Frustrating spins 1/2 on a 10-site fragment of the triangular lattice

All 10 sites have spin s = 1/2. H = Σ J Sᵢ·Sⱼ over 14 bonds:
J = 1 on 1–2, 2–3, 3–4, 3–6, 3–7, 4–5, 6–8, 7–8, 8–9, 8–10
J = x on 2–6, 4–7, 6–7, 9–10
As x rises from 0, bound the first point x* at which the ground state's total spin changes.

Bounds are rounded outwards (lower ones down, upper ones up), and the intercepts and slopes of the states' lines are rounded up. Percentages come from the printed bounds.

Write H = A + xB. For x ≤ 0, Lieb–Mattis applies to the sublattices {1,3,5,8} and {2,4,6,7,9,10}, of spins 4×1/2 = 2 and 6×1/2 = 3, so S = 1. Let E be the lowest energy with S = 1, and F that of the other 5 sectors. Certified diagonalization (<0.1 s) gives, at x = 0:
S | multiplets | energy ≥ | slope ⟨B⟩ ≤
0 | 42 | −3.698 | −0.256
1 | 90 | −4.138 | 0.761
2 | 75 | −3.496 | 0.798
3 | 35 | −2.553 | 0.961
4 | 9 | −0.311 | 0.981
The one sector left out has energy ≥ 2.499.

Split B into solvable pieces, with S(…) summing spins:
  0.5 S₆·S(2,7) ≥ −0.5×(1/2)×(1 + 1) = −0.5; likewise S₇·S(4,6)
  0.5 S₂·S₆ ≥ −0.5×(1/2)×(1/2 + 1) = −0.375; likewise S₄·S₇
  S₉·S₁₀ ≥ −(1/2)×(1/2 + 1) = −0.75
Pairs in several pieces get their full J: 2×0.5 = 1 on 2–6, 6–7 (and pairs equivalent by symmetry). So B ≥ −2×0.5 − 2×0.375 − 0.75 = −2.5. By Weyl, F ≥ −3.698 − 2.5x while E's state at x = 0 gives E ≤ −4.137 + 0.761x, so x* ≥ 0.439/3.261 ≥ 0.134.

E and F are concave, so they lie above their chords and below their states' lines ⟨A⟩ + x⟨B⟩. The spin holds while one of E's lines is under F's chords, and has changed once one of F's lines is under E's chords. A coarse scan first finds the spin changed at x = 0.5, so start there.
x = 0.5: E ≥ −3.798 with line −4.081 + 0.569x, and F ≥ −3.858 (S = 0) with line −3.656 − 0.401x.
  −4.081 + 0.569x minus F's chord is −0.383 at 0 and 0.0615 at 0.5, so x* ≥ 0.5×0.383/0.4445 ≥ 0.430.
  −3.656 − 0.401x minus E's chord is 0.482 at 0 and −0.0585 at 0.5, so x* ≤ 0.5×0.482/0.5405 ≤ 0.446.
x = 0.44: E ≥ −3.8327 with line −4.0978 + 0.6028x, and F ≥ −3.8341 (S = 0) with line −3.6677 − 0.378x.
  −4.0978 + 0.6028x minus F's chord is −0.3998 at 0 and 0.001532 at 0.44, so x* ≥ 0.44×0.3998/0.401332 ≥ 0.4383.
  −3.6677 − 0.378x minus E's chord is 0.4703 at 0 and −0.00132 at 0.44, so x* ≤ 0.44×0.4703/0.47162 ≤ 0.4388.

So 0.4383 ≤ x* ≤ 0.4388. The width is 0.11% of the lower end, and Weyl's bound reached 31% of that end. To first order in x, S = 0 would cross at (−3.698 + 4.138)/(0.761 + 0.256) ≈ 0.433. Classical spins start to cant near 0.500. Further diagonalization finds a ground state with S = 0 at x = 0.44, 0.5, 1 and 1.5; S = 1 at x = 2, 3 and 5; S = 0 at x = 10.